Weighted clusters for the spin-1 bilinear-biquadratic model on a modulated hyperoctagon lattice, J = (0.5, 0.4, 1), b = −0.5

Spins 1 sit on an infinite hyperoctagon lattice with a periodic pattern of couplings. Its 3D cell has eight sites (A1 to A4, B1 to B4), and A4(−1,0,0) is A4 shifted by (−1,0,0) cells. Each cell's twelve bonds form three symmetry classes:
class 1, J₁ = 0.5: A1–A2, A1–A3, A2–A4, A3–A4(−1,0,0) (making chains)
class 2, J₂ = 0.4: B1–B2(0,0,−1), B1–B3(0,1,0), B2–B4(0,1,0), B3–B4(−1,0,−1) (making chains)
class 3, J₃ = 1: A1–B1, A2–B2, A3–B3, A4–B4 (making dimers)
H = Σ J [Sᵢ·Sⱼ + b (Sᵢ·Sⱼ)²] counts each bond once, with b = −0.5 and ħ = 1. Bound the ground-state energy per site, e.

Bounds are rounded outwards (lower ones down, upper ones up). Gaps and percentages come from the printed numbers.

Let c₁, c₂, c₃ be the means of ⟨S·S⟩ over each class and q₁, q₂, q₃ those of ⟨(S·S)²⟩ over each class. Then e = 0.25 c₁ + 0.2 c₂ + 0.5 c₃ − 0.125 q₁ − 0.1 q₂ − 0.25 q₃. One bond has S·S = −2, −1, 1 at total spin 0, 1, 2, with levels −2, −0.75, 0.25 in class 1; −1.6, −0.6, 0.2 in class 2; −4, −1.5, 0.5 in class 3. Term by term, e ≥ −(1/2) × 2 − (1/2) × 1.6 − (1/2) × 4 = −3.8000.

Any state bounds e from above. These repeat a unit along the given cell vectors, perhaps with commuting or disjoint gates on top, so that interval arithmetic can evaluate them on the infinite lattice.
optimized unit | repeated by | e ≤
eight unentangled spins | (1,0,0) (0,1,0) (0,0,1) | −1.9 + 10⁻⁶
one 8-site cluster | (1,0,0) (0,1,0) (0,0,1) | −2.3563
one 8-site cluster joined by two 3-site gates | (1,0,0) (0,1,0) (0,0,1) | −2.3770

For Anderson's cluster bound, spread one cell's total couplings, 2 for c₁, 1.6 for c₂, 4 for c₃, −1 for q₁, −0.8 for q₂ and −2 for q₃, over the matching terms in a cluster, to make an operator W. Averaged over its symmetry copies, ⟨W⟩ = 8e in the ground state, so e ≥ λ/8 for its lowest eigenvalue λ. The weights can be tuned, and other terms added with weights that cancel over equivalent places, since neither changes that average. These are four of 25 clusters tried with tuned weights, each the best trade-off of bound and simplicity in its size range, except III, picked as a weaker contrast:
I, A1 with its three neighbours and two further sites: A1, B1, A2, A3, B2(0,0,−1), B3(0,1,0)
II, A1 with its three neighbours and four further sites: A1, B1, A2, A3, B2(0,0,−1), B3(0,1,0), B2, B3
III, a class-2 bond with its four neighbours and two further sites: B1, B2(0,0,−1), A1, A2(0,0,−1), B3(0,1,0), B4(0,1,−1), A3, A4(0,0,−1)
IV, A1 with its three neighbours and six further sites: A1, B1, A2, A3, B2(0,0,−1), B3(0,1,0), B2, B3, A2(0,0,−1), A3(0,1,0)

The table has certified lower bounds on e, with the number of free weights in brackets. The gap is from a row's best bound to the best trial state's energy, relative to 1.7437, that state's depth below the infinite-temperature energy −19/30.
cluster | sites | bonds by class | equal weights | tuned weights | added pair terms | added four-site terms | gap | seconds
I | 6 | 2+2+1 | −2.5850 | none free | none free | none free | 12% | <0.1
II | 8 | 2+2+3 | −2.5973 | −2.5008 (2) | −2.4984 (4) | none free | 7.0% | 0.7
III | 8 | 2+3+2 | −2.6439 | −2.5953 (2) | −2.5892 (4) | −2.5886 (5) | 12% | 0.7
IV | 10 | 2+2+5 | −2.5975 | −2.4844 (4) | −2.4832 (8) | not run | 6.1% | 27
On IV, tuned weights close 51% of the gap from −2.5975 and added pair terms 0.54%.

Number the sites of II from 1 to 8. Each row's terms share its weight evenly.
for | terms | equal weight | mean in a ground state of that W | tuned weight
c₁ | 1–3, 1–4 | 2 | −0.784 | 2
c₂ | 2–5, 2–6 | 1.6 | −1.196 | 1.6
c₃ | 1–2 | 4/3 | −1.397 | 3.5
c₃ | 3–7, 4–8 | 8/3 | −1.858 | 0.5
q₁ | 1–3, 1–4 | −1 | 1.947 | −1
q₂ | 2–5, 2–6 | −0.8 | 2.373 | −0.8
q₃ | 1–2 | −2/3 | 2.692 | −1.3
q₃ | 3–7, 4–8 | −4/3 | 3.629 | −0.7
Equal weights let q₃ be 2.692 on 1–2 but 3.629 on the equivalent 3–7. Tuning gives these two terms the weights −1.3 and −0.35, and both means become 3.326 in a mixture of the tuned W's lowest states. For total Sᶻ = 0, 1, 2, 3, 4, W's lowest levels are −20.0069, −20.0069, −20.0069, −18.7190, −17.6604, and no other sector goes below the least of them. With these rounded weights, interval Cholesky factorization proves W ≥ −20.0069, so e ≥ −2.5009. The table's −2.5008 comes from a separate certificate, with the weights tuned to seven decimals.

That optimum still tells apart operators that the lattice makes equivalent. Added terms equalize the set below, the best of up to four tried, using one of the two further free weights.
added terms | mean beforehand | weight
S·S on 1–7, 1–8 | 0.622 | −1.9
S·S on 2–3, 2–4 | 0.641 | 1.9
The eight earlier weights are now 2, 1.6, 4.2, −0.2, −1, −0.8, −1.3, −0.7. With this rounding, W ≥ −19.9883, so e ≥ −2.4986, a gain of 0.0023. The table's −2.4984 comes from a separate certificate, with all four free weights tuned to seven decimals.

The best lower bound is the table's entry for IV with added pair terms, whose certificate isn't printed. So −2.4832 ≤ e ≤ −2.3770, which is 0.4770 to 0.5832 below the unentangled state's −1.9. Diagonalizing 8 sites with periods (1,0,0) (0,1,0) (0,0,1) gives an uncertified −2.5277, which the lower bound rules out for the infinite lattice.
uncertified mean | optimum of cluster IV | best trial state | difference × coefficient in e
c₁ | −0.8008 | −0.6236 | 0.0443
c₂ | −0.7914 | −0.4111 | 0.0761
c₃ | −1.7295 | −1.7935 | −0.0320
q₁ | 1.9215 | 1.7671 | 0.0193
q₂ | 1.9156 | 1.5814 | 0.0334
q₃ | 3.3125 | 3.4526 | −0.0350
The last column adds up to 0.1061, which differs from cluster IV's gap of 0.1062 owing to rounding.

Retuning cluster II, without added terms, at other values of b gives these bounds, beside some of its uncertified means:
b | e ≥ | q₁ | q₂ | q₃
−1.1 | −4.0478 | 1.80 | 1.85 | 3.57
−0.9 | −3.5278 | 1.83 | 1.88 | 3.52
−0.7 | −3.0115 | 1.87 | 1.92 | 3.44
−0.3 | −1.9988 | 1.97 | 2.03 | 3.17
−0.1 | −1.5103 | 2.03 | 2.08 | 2.95
0.3 | −0.6044 | 2.05 | 2.11 | 2.30
Used as a trial state at another b, the original ground state has energy e + (0.25 q₁ + 0.2 q₂ + 0.5 q₃)(b + 0.5), which can't be below that row's bound. Since e ≤ −2.3770, b = 0.3 gives 0.25 q₁ + 0.2 q₂ + 0.5 q₃ ≥ (−0.6044 + 2.3770)/0.8 ≥ 2.215 and b = −1.1 gives 0.25 q₁ + 0.2 q₂ + 0.5 q₃ ≤ (−4.0478 + 2.3770)/(−0.6) ≤ 2.785.